Sums of squares for the gap of a 5-state chain with a matrix-product ground state

On an infinite chain with the states |0⟩, |1⟩, |2⟩, |3⟩, |4⟩, Ω has amplitudes ⋯A(s₁)A(s₂)⋯, where
A(0) = [[0,1,0], [0,0,1], [−1,0,0]]
A(1) = [[1,0,0], [0,1,0], [0,0,−1]]
A(2) = [[0,1,0], [0,0,1], [1,0,0]]
A(3) = [[0,0,1], [1,0,0], [0,−1,0]]
A(4) = [[0,1,0], [0,0,−1], [1,0,0]]
In H = Σhᵢ, each h = P₁ + 2P₂ + 2P₃ acts on 2 adjacent sites. The P's project on the spans of these orthogonal vectors (squared norms in brackets):
P₁: φ₁ = |00⟩ + |24⟩ (2); φ₂ = |02⟩ + |44⟩ (2); φ₃ = |04⟩ + |20⟩ (2); φ₄ = |13⟩ − |22⟩ (2); φ₅ = |31⟩ + |42⟩ (2); φ₆ = |04⟩ − |20⟩ − |31⟩ + |42⟩ (4); φ₇ = |13⟩ + |22⟩ − 2|40⟩ (6); φ₈ = 6|00⟩ − 6|02⟩ + 3|04⟩ + 4|13⟩ − 3|20⟩ + 4|22⟩ − 6|24⟩ + 3|31⟩ + 4|40⟩ − 3|42⟩ + 6|44⟩ (228)
P₂: φ₉ = |01⟩ − |14⟩ (2); φ₁₀ = |10⟩ − |41⟩ (2); φ₁₁ = |21⟩ + |33⟩ (2); φ₁₂ = |01⟩ + |10⟩ − 2|12⟩ + |14⟩ − |21⟩ + |33⟩ + |41⟩ (10)
P₃: φ₁₃ = |11⟩ − |34⟩ (2); φ₁₄ = |23⟩ + |30⟩ (2); φ₁₅ = |11⟩ + |34⟩ − 2|43⟩ (6); φ₁₆ = 6|03⟩ + 2|11⟩ − 3|23⟩ + 3|30⟩ − 6|32⟩ + 2|34⟩ + 2|43⟩ (102)
Bound the bulk gap Δ.

All bounds are rounded outwards (lower ones down, upper ones up). The percentage width comes from the printed bounds.

The entries of A(s₁)A(s₂) give the 2-site states that occur in Ω:
(1,1): |03⟩ + |11⟩ + |23⟩ − |30⟩ + |32⟩ + |34⟩ + |43⟩
(1,2): |01⟩ + |10⟩ + |12⟩ + |14⟩ + |21⟩ − |33⟩ + |41⟩
(1,3): |00⟩ + |02⟩ − |04⟩ + |13⟩ + |20⟩ + |22⟩ − |24⟩ − |31⟩ + |40⟩ + |42⟩ − |44⟩
(2,1): −|00⟩ + |02⟩ + |04⟩ + |13⟩ − |20⟩ + |22⟩ + |24⟩ + |31⟩ + |40⟩ − |42⟩ − |44⟩
(2,2): −|03⟩ + |11⟩ − |23⟩ + |30⟩ + |32⟩ + |34⟩ + |43⟩
(2,3): −|01⟩ + |10⟩ + |12⟩ − |14⟩ − |21⟩ + |33⟩ + |41⟩
(3,1): −|01⟩ + |10⟩ − |12⟩ − |14⟩ + |21⟩ − |33⟩ + |41⟩
(3,2): −|00⟩ − |02⟩ − |04⟩ + |13⟩ + |20⟩ + |22⟩ + |24⟩ − |31⟩ + |40⟩ + |42⟩ + |44⟩
(3,3): −|03⟩ + |11⟩ + |23⟩ − |30⟩ − |32⟩ + |34⟩ + |43⟩
They span 9 of 25 dimensions. Products of length 2 span all 3×3 matrices and 3 sites have exactly 9 zero-energy states. So on any longer stretch those differ only by their end indices, and Ω is the infinite chain's only one.

The transfer map E(X) = ΣA(s)XA(s)ᵀ is [[1,3,1], [1,1,3], [3,1,1]] on X₁₁,X₂₂,X₃₃ and [[1,1,1], [−1,−1,−1], [1,−1,−1]] on X₁₂,X₂₃,X₃₁ (likewise transposed). From (x + 2)²x²(x − 1)²(x − 5)(x² + 2x + 4) = 0 its top eigenvalue is λ = 5, with left eigenvector L = diag(1, 1, 1) and right R = diag(1, 1, 1). The next in modulus is 2.00e^(±0.67πi), so the correlation length is 1.09.

Upper bound. Superpose, with phases zˣ = e^(ikx), the states in which site x has B in place of A, where B(0) = 4e₂₁, B(1) = 2e₂₃ − 2e₃₁, B(2) = −e₃₂, B(3) = 2e₁₁ + e₂₂, B(4) = −4e₂₁ in matrix units eᵢⱼ. A term of H feels only the copies with B under it, and each φ contributes:
φ | N = ⟨φ|BA + zAB⟩ | weight × tr(N†LNR)/‖φ‖²
φ₁ | 4e₂₂ + e₃₃ | 17/2
φ₂ | −4ze₁₁ − ze₂₂ | 17/2
φ₃ | 4e₂₂ − e₃₃ | 17/2
φ₄ | 2ze₁₁ + (−2+2z)e₂₂ − e₃₃ | 13/2 − 4 cos k
φ₅ | (2−2z)e₁₁ + (−3+z)e₂₂ − 2ze₃₃ | 11 − 7 cos k
φ₆ | (−2−6z)e₁₁ + (−1+z)e₂₂ + (1+2z)e₃₃ | 47/4 + (13/2) cos k
φ₇ | −6ze₁₁ + 6e₂₂ − 3e₃₃ | 27/2
φ₈ | (6+18z)e₁₁ + (−21+3z)e₂₂ + (−15−6z)e₃₃ | 357/76 + (45/38) cos k
φ₉ | 2ze₁₃ + (2+2z)e₂₁ + 2e₃₂ | 16 + 8 cos k
φ₁₀ | −2ze₁₃ + (2+2z)e₂₁ − 2e₃₂ | 16 + 8 cos k
φ₁₁ | (2+2z)e₁₃ + e₂₁ + (−1−z)e₃₂ | 11 + 10 cos k
φ₁₂ | (2+2z)e₁₃ + (−3+4z)e₂₁ + (1−3z)e₃₂ | 43/5 − (22/5) cos k
φ₁₃ | −2e₁₂ + (−1+2z)e₂₃ + (−2−2z)e₃₁ | 17 + 4 cos k
φ₁₄ | (2+z)e₁₂ + e₂₃ + (−1−2z)e₃₁ | 11 + 8 cos k
φ₁₅ | (2−2z)e₁₂ + (5+2z)e₂₃ + (−2+2z)e₃₁ | 15 + (4/3) cos k
φ₁₆ | (−2+11z)e₁₂ + (7+4z)e₂₃ + (−1−14z)e₃₁ | 129/17 + (40/51) cos k
The sum 175.1 + 32.40 cos k, over λ²tr(LR) = 75, is the energy per site: 1.903 at k = π. Copies 0,1,2,3 sites apart overlap by 46/15, −58/75, 72/125, −512/1875, and the Fourier sum of all overlaps is the squared norm per site, 898/135. So Δ ≤ 0.287. The single mode Σₓe^(ikx)(Oₓ − ⟨O⟩)Ω with O = |4⟩⟨3| and k = 0 gives 1.22. Optimizing B on 1, 2, 3 sites (36, 180, 900 parameters, 7 s) gives Δ ≤ 0.266, 0.231, 0.227 at k = π.

Lower bounds. Let εₘ be the least nonzero level of m consecutive terms with open ends. Terms more than 1 apart commute, so their products are ≥ 0, and ‖h‖ ≤ 2. Squaring the block and adding its translates, as Knabe did, then gives Δ ≥ (mεₘ − 2)/(m − 1), which no length below makes positive. More flexibly, a semidefinite program makes Σᵢⱼhᵢhⱼ/(m − |i − j|) − γΣhᵢ/m + Y⊗1 − 1⊗Y ≥ 0 on the block, where Y acts on the excited states of m − 1 terms, within each class of strings that they connect. Over all translates Y cancels and only distant products are missing, so H² ≥ γH and Δ ≥ γ.
m | largest matrix | εₘ ≥ | unknowns in Y | γ | seconds
2 | 47 | 0.2045 | 56 | fails (≈ −0.63) | 0.07
3 | 219 | 0.2131 | 2322 | 0.155 | 7

What mattered at m = 3. Each version of that inequality is limited by a worst block state (uncertified), whose products at distance 0, 1, … add up to about the best γ, in units of its energy. With Y = 0 it has 24, 53, 23% of its energy on successive terms, whereas Y forces equal shares.
version | % of its energy in the leading parts of h | products by distance | γ
Y = 0 | P₁: 52, P₃: 33, P₂: 15 | 1.481, −1.866, 0.091 | none
no products beyond distance 1 | P₁: 52, P₂: 26, P₃: 22 | 1.483, −1.668 | none
full | P₁: 62, P₃: 19, P₂: 19 | 1.376, −1.316, 0.096 | 0.155
The best trial state puts 66, 16, 18% of its energy in P₁, P₂, P₃.

So 0.155 ≤ Δ ≤ 0.227, a width of 32% of the upper bound. A ring of 6 sites has gap 0.222 (uncertified).